Certifying the spin gap of an acyclic C₁₂H₁₄ hydrocarbon in the Hubbard model

The molecule is C₁₂H₁₄, with the SMILES C=CC(=C)C=CC=C(C=C)C=C. Its 12 carbons, numbered in that order, have one π orbital each, and the 11 bonds are 1–2–3–4, 5–6–7–8–9–10, 11–12, 3–5 and 8–11. The Hamiltonian is H = −t Σ hᵢⱼ + U Σ nᵢ↑nᵢ↓, where hᵢⱼ = Σσ (c†ᵢσ cⱼσ + h.c.) hops along a bond. Here t = 1 and U = 1.5, so energies are in units of t.

For 12 π electrons in this finite lattice model, E(S) is the lowest energy with total spin S. Which spin lies lowest, and by how much?

Bounds are rounded outwards (lower ones down, upper ones up). Gaps and percentages come from the rounded numbers.

The Hückel levels are ±2.0816, ±1.8861, ±1.2325, ±1, ±0.7115 and ±0.2904, so 12 free electrons close a shell below a gap of 0.5808. Atom by atom, the frontier orbitals are (0.15, 0.04, −0.14, −0.47, 0.39, 0.25, −0.32, −0.34, 0.11, 0.37, 0.11, 0.37) at −0.2904 and (0.15, −0.04, −0.14, 0.47, −0.39, 0.25, 0.32, −0.34, −0.11, 0.37, −0.11, 0.37) at 0.2904. Atoms 1, 3, 6, 8, 10 and 12 form one sublattice, against six in the other, so Lieb's theorem gives S = 0, but not the size of the gap. The table has the first four of the seven possible spins.

S | multiplets | free electrons | E(S) ≤ (Lanczos vector)
0 | 226,512 | −14.40 | −10.513
1 | 382,239 | −13.82 | −10.089
2 | 196,625 | −12.40 | −9.073
3 | 44,044 | −10.40 | −7.645

The trial states suggest Δ = E(1) − E(0) ≈ 0.424, but a positive lower bound on Δ needs a lower bound on E(1) above −10.513. We minimize ⟨H⟩ over moments for which ⟨A†B⟩ is a positive semidefinite matrix, and verify the dual solution in interval arithmetic. The sector enters as ⟨A†Z⟩ = 0 for Z = Σnᵢ − 12 and the total Sᶻ − S and S⁺, which annihilate a multiplet's top state. Moments are averaged over particle–hole conjugation and the symmetry (9↔11, 10↔12). Rung 0 draws A and B from 1, cᵢσ, nᵢ, nᵢ↑nᵢ↓, cᵢ↑cᵢ↓ and the spins Sᵢ, and each later rung adds a family, all together with adjoints, spin-rotated images and i ↔ j.

rung | added | moments | seconds | E(0) ≥ | E(1) ≥ | Δ ≥ | Δ ≤
0 | – | 228 and 402 | 0.6 | −14.405 | −13.824 | −3.311 | 4.316
1 | nᵢ↓cᵢ↑ on the 12 atoms | 296 and 544 | 0.8 | −10.847 | −10.447 | 0.066 | 0.758
2 | Sᶻᵢcⱼ↑ + S⁻ᵢcⱼ↓ on the 11 bonds | 515 and 1012 | 2.9 | −10.658 | −10.244 | 0.269 | 0.569
3 | Sᶻᵢcₖ↑ + S⁻ᵢcₖ↓ on the 12 pairs i, k two bonds apart | 904 and 1825 | 9.4 | −10.589 | −10.202 | 0.311 | 0.500
4 | c†ᵢσ cⱼσ′ and cᵢσ cⱼσ′ on the 11 bonds | 1155 and 2403 | 22 | −10.584 | −10.194 | 0.319 | 0.495
5 | nᵢcⱼ↑ on the 11 bonds | 1585 and 3310 | 45 | −10.578 | −10.172 | 0.341 | 0.489
6 | c†ⱼ↓cᵢ↑cᵢ↓ on the 11 bonds | 2129 and 4445 | 86 | −10.550 | −10.140 | 0.373 | 0.461

Rung 1 is the first to prove Δ > 0, and the last bracket is 21% as wide as the expected gap. For the other spins, rung 1 without the condition on S⁺ gives E(S) ≥ −9.436 for all S ≥ 2. So the ground state is a singlet, and these bounds put every other spin at least 0.373 higher. The differences of each rung's two lower bounds, 0.400, 0.414, 0.387, 0.390, 0.406 and 0.410 from rung 1 on, are only estimates. At rung 3, a rotation-invariant mixture with only ⟨S²⟩ ≥ 2 has 904 moments and gives E(1) ≥ −10.588, a loss of 0.386. Keeping Sᶻ = 1 but dropping the condition on S⁺ gives −10.202, with no loss at these digits.

Some uncertified moments at rung 6, beside the symmetry-averaged trial states', are:

moment | S = 0, optimum | S = 0, trial | S = 1, optimum | S = 1, trial
⟨Sᶻ₁⟩ | 0.000 | 0.000 | 0.024 | 0.002
⟨Sᶻ₂⟩ | 0.000 | 0.000 | 0.010 | 0.007
⟨Sᶻ₃⟩ | 0.000 | 0.000 | −0.007 | −0.018
⟨Sᶻ₄⟩ | 0.000 | 0.000 | 0.263 | 0.270
⟨Sᶻ₅⟩ | 0.000 | 0.000 | 0.158 | 0.171
⟨Sᶻ₆⟩ | 0.000 | 0.000 | 0.051 | 0.048
⟨Sᶻ₇⟩ | 0.000 | 0.000 | 0.090 | 0.090
⟨Sᶻ₈⟩ | 0.000 | 0.000 | 0.126 | 0.140
⟨h₁₂⟩ | 1.716 | 1.724 | 1.661 | 1.707
⟨h₂₃⟩ | 0.793 | 0.781 | 0.838 | 0.800
⟨h₃₄⟩ | 1.465 | 1.502 | 1.189 | 1.214
⟨h₃₅⟩ | 0.919 | 0.886 | 1.129 | 1.146
⟨h₅₆⟩ | 1.430 | 1.457 | 1.061 | 1.023
⟨h₆₇⟩ | 1.076 | 1.055 | 1.381 | 1.429
⟨h₇₈⟩ | 1.307 | 1.334 | 0.907 | 0.867
⟨h₈₉⟩ | 0.870 | 0.853 | 1.013 | 1.017
electrons per orbital at −0.7115 | 1.924 | 1.927 | 1.872 | 1.914
electrons per orbital at −0.2904 | 1.824 | 1.879 | 1.068 | 1.021
electrons per orbital at 0.2904 | 0.176 | 0.122 | 0.932 | 0.979
electrons per orbital at 0.7115 | 0.076 | 0.073 | 0.128 | 0.086

For other values of U the first rungs give these lower bounds on Δ.

U | E(0) ≤ | E(1) ≤ | difference | rung 1 | rung 2 | rung 3 | rung 4
1 | −11.675 | −11.209 | 0.466 | 0.270 | 0.378 | 0.404 | 0.409
2 | −9.479 | −9.093 | 0.386 | −0.128 | 0.166 | 0.225 | 0.234
4 | −6.481 | −6.209 | 0.272 | −0.625 | −0.118 | 0.019 | 0.028
8 | −3.710 | −3.552 | 0.158 | −0.731 | −0.234 | −0.035 | −0.033
16 | −1.934 | −1.851 | 0.083 | −0.491 | −0.166 | −0.013 | −0.012